A one-dimensional mixture of two Bose gases and one Fermi gas with contact repulsion

Spinless particles fill an infinite line, with ħ = 1, total density 1 and pair potentials λc δ(x − x′). We bound the ground-state energy per particle, E, at λ = 0.05, 0.2, 0.5 and 5.

Species | Density | Mass | c with A | c with B | c with C
A (boson) | 0.6 | 1 | 4 | 4 | 0
B (boson) | 0.3 | 1 | 4 | 4 | 5
C (fermion) | 0.1 | 5 | 0 | 5 | –

Bounds on E and e(γ) are rounded outwards (lower ones down, upper ones up). Gaps come from the printed numbers.

A Lieb–Liniger gas of density n, inverse mass μ and coupling g has the energy density μn³e(γ)/2, with γ = g/(μn). Here e rises from γ at weak coupling to π²/3, and is enclosed from its integral equation, at the unrounded γ. The lowest state of any symmetry is bosonic, so this is a lower bound for any set of species that share μ and g. Split H into such pieces, where the μ's of those that hold a species add to at most its 1/mass, and the g's of those that hold a pair to at most its λc. The pieces' energies add to a lower bound. Like fermions never meet, so their coupling counts as ∞.

λ | Piece | n | μ | g | γ | e(γ) ≥ | Energy
0.05 | AB | 0.9 | 1 | 0.2 | 0.222 | 0.18094 | 0.065953
0.05 | C | 0.1 | 0.2 | ∞ | ∞ | 3.2898 | 0.000329
So E ≥ 0.06628. Unused coupling: BC 0.25.
0.2 | AB | 0.9 | 1 | 0.8 | 0.889 | 0.58352 | 0.212693
0.2 | C | 0.1 | 0.2 | ∞ | ∞ | 3.2898 | 0.000329
So E ≥ 0.21302. Unused coupling: BC 1.
0.5 | AB | 0.9 | 1 | 2 | 2.22 | 1.12495 | 0.4100443
0.5 | C | 0.1 | 0.2 | ∞ | ∞ | 3.28986 | 0.0003290
So E ≥ 0.41037. Unused coupling: BC 2.5.
5 | AB | 0.9 | 1 | 20 | 22.2 | 2.77302 | 1.0107658
5 | C | 0.1 | 0.2 | ∞ | ∞ | 3.28986 | 0.0003290
So E ≥ 1.01109. Unused coupling: BC 25.

From above, a group of species shares one Lieb–Liniger wavefunction, with μ averaged over its particles and g over its pairs. Groups that overlap are independent, and add the mean field λc n n′ for each two of their species. Separate domains divide the line; n is then the density inside one, and its energy is weighted by its share.

λ | Group | Domain (share) | n | μ | g | γ | e(γ) ≤ | Energy
0.05 | A | 1 (0.67) | 60/67 | 1 | 0.2 | 0.223 | 0.18177 | 0.043732
0.05 | C | 1 (0.67) | 10/67 | 0.2 | ∞ | ∞ | 3.2899 | 0.000733
0.05 | B | 2 (0.33) | 10/11 | 1 | 0.2 | 0.220 | 0.17934 | 0.022232
So E ≤ 0.06670.
0.2 | A | 1 (0.67) | 60/67 | 1 | 0.8 | 0.893 | 0.58584 | 0.140946
0.2 | C | 1 (0.67) | 10/67 | 0.2 | ∞ | ∞ | 3.2899 | 0.000733
0.2 | B | 2 (0.33) | 10/11 | 1 | 0.8 | 0.880 | 0.57899 | 0.071776
So E ≤ 0.21346.
0.5 | A | 1 (0.67) | 60/67 | 1 | 2 | 2.23 | 1.12858 | 0.2715229
0.5 | C | 1 (0.67) | 10/67 | 0.2 | ∞ | ∞ | 3.28987 | 0.0007329
0.5 | B | 2 (0.33) | 10/11 | 1 | 2 | 2.20 | 1.11785 | 0.1385764
So E ≤ 0.41084.
5 | A | 1 (0.67) | 60/67 | 1 | 20 | 22.3 | 2.77530 | 0.6677042
5 | C | 1 (0.67) | 10/67 | 0.2 | ∞ | ∞ | 3.28987 | 0.0007329
5 | B | 2 (0.33) | 10/11 | 1 | 20 | 22.0 | 2.76858 | 0.3432124
So E ≤ 1.01165.

Method | λ = 0.05 | λ = 0.2 | λ = 0.5 | λ = 5
E ≥, pieces of one species (0.02 s per λ) | 0.03454 | 0.10292 | 0.18245 | 0.35856
E ≥, pieces of up to two species (0.04 s) | 0.06628 | 0.21302 | 0.41037 | 1.01109
E ≥, pieces of up to three species (0.04 s) | 0.06628 | 0.21302 | 0.41037 | 1.01109
E ≤, all independent | 0.07805 | 0.27694 | 0.61747 | 4.70857
E ≤, one group | 1.51334 | 1.51334 | 1.51334 | 1.51334
E ≤, all apart | 0.09222 | 0.27123 | 0.50555 | 1.22178
E ≤, best grouping | 0.06670 | 0.21346 | 0.41084 | 1.01165
best gap/upper bound | 0.63% | 0.21% | 0.11% | 0.055%